22 particles with the Gaussian core exp(−4r²) in a periodic 3D cell

22 identical classical particles lie in a periodic cell of volume 22, which is the primitive cell of an fcc lattice. They and their images interact by v(r) = exp(−4r²). Enclose e₀, the least value of the energy per particle e.

Bounds are rounded outwards (lower ones down, upper ones up). Gaps come from the printed bounds.

The edges are 3.145, 3.145, 3.145, and the wave exp(2πik·x) with indices (n₁ n₂ n₃) has k² = q/19.784, where q = 3n₁² + 3n₂² + 3n₃² − 2n₁n₂ − 2n₁n₃ − 2n₂n₃. Take Ewald's split v = s + w with s = v and w = 0, as this Gaussian is narrow, and let a hat denote the Fourier transform. Then e = b + ½ Σ s(r) + ½ Σ m ŵ(k). The first sum is over a particle's partners and images, averaged over particles, and the second over k ≠ 0, with m = |Σ exp(2πik·x)|²/484. The constant is b = [ŵ(0) − w(0)]/2 = 0. Both sums are nonnegative, so e₀ ≥ 0.

A Bravais lattice fits if its reciprocal basis has integer indices with determinant ±22. The best found are:
basis | q | first three r (partners) | ½ Σ s | e, at most
(3 1 1) (1 2 −1) (0 3 2) | 19, 20, 27 | 0.937 (2), 1.117 (2), 1.135 (2) | 0.05114 | 0.0512
(3 2 2) (1 −1 −2) (1 3 0) | 19, 20, 24 | 0.98 (2), 1.001 (2), 1.107 (2) | 0.0527 | 0.0527
(1 −1 −2) (2 −1 1) (3 3 2) | 20, 20, 24 | 0.927 (2), 1.089 (2), 1.107 (2) | 0.0540 | 0.0540
(2 −1 0) (2 3 2) (1 0 3) | 19, 19, 24 | 0.948 (2), 1.06 (4), 1.254 (4) | 0.05433 | 0.0544
The best of 304 numerical descents is lower by 0.0077. A particle's nearest partners average 9.91 at 1.03–1.20, 0.18 at 1.21, 0.64 at 1.23–1.25, 0.36 at 1.27, 0.18 at 1.33 and 0.91 at 1.35–1.38, and its verified energy gives e₀ ≤ 0.0435.

Following Delsarte and Yudin, move a function g(x) = Σ g_k cos(2πk·x)/22 from the first sum to the second. Both stay nonnegative if g lies below s summed over images and g_k ≥ −ŵ(k), and the bound rises by [g₀ − g(0)]/2. Linear programs find g, and Taylor bounds on boxes prove the inequality. Gaps are relative to the 0.0435 between b and the upper bound. The relaxed (dual) optimum can give an unused wave an impossible m ≤ −0.002, and the first with k² < 5.5 is named.
q up to | waves | lower bound | gap | violated | seconds
4 | 14 | 0.0098 | 77% | m(2 1 1) = −0.24 | 0.2
12 | 58 | 0.0324 | 26% | m(2 2 0) = −0.52 | 0.3
24 | 136 | 0.0363 | 17% | m(4 3 2) = −0.0091 | 0.6
48 | 338 | 0.0369 | 15% | m(4 4 1) = −0.081 | 0.97
72 | 644 | 0.0372 | 14% | m(6 4 2) = −0.019 | 5.3
96 | 964 | 0.0372 | 14% | m(6 5 1) = −0.060 | 8.3
So 0.0372 ≤ e₀ ≤ 0.0435.

Some waves of the best certificate, with m averaged over those related by symmetry (uncertified; 0 means zero within the solvers' tolerance):
indices | number | q | k | g_k | m, relaxed | m, trial
(1 1 1) | 8 | 3 | 0.389 | 0.127 | 0 | 0.0003
(1 1 0) | 6 | 4 | 0.450 | 0.104 | 0 | 5×10⁻⁵
(2 1 1) | 12 | 8 | 0.636 | 0.0440 | 0 | 0.00045
(2 2 1) | 24 | 11 | 0.746 | 0.0201 | 0 | 0.0003
(2 2 2) | 8 | 12 | 0.779 | 0.0142 | 0 | 0.0033
(2 2 0) | 6 | 16 | 0.899 | 0.0023 | 0 | 0.0030
(3 2 2) | 24 | 19 | 0.980 | 6.3×10⁻⁵ | 0 | 0.043
(3 2 1) | 24 | 20 | 1.005 | 0 | 0.0020 | 0.015
(3 3 2) | 24 | 24 | 1.101 | 0 | 0.23 | 0.15
(3 3 1) | 24 | 27 | 1.168 | 0 | 0.19 | 0.16
(3 3 3) | 8 | 27 | 1.168 | 0 | 0.27 | 0.24
(4 2 2) | 12 | 32 | 1.272 | 0 | 0.098 | 0.054
(4 4 3) | 24 | 43 | 1.474 | 0.00080 | 0 | 0.034
Over all waves, and from unrounded values, the trial's ½ Σ (ŵ + g_k) m is 30% of the gap, with 5% from (4 4 3), and its pairs' s − g is the rest.

The infinite fcc crystal has e = 0.0390. That lies within the enclosure, so no frustration is proved.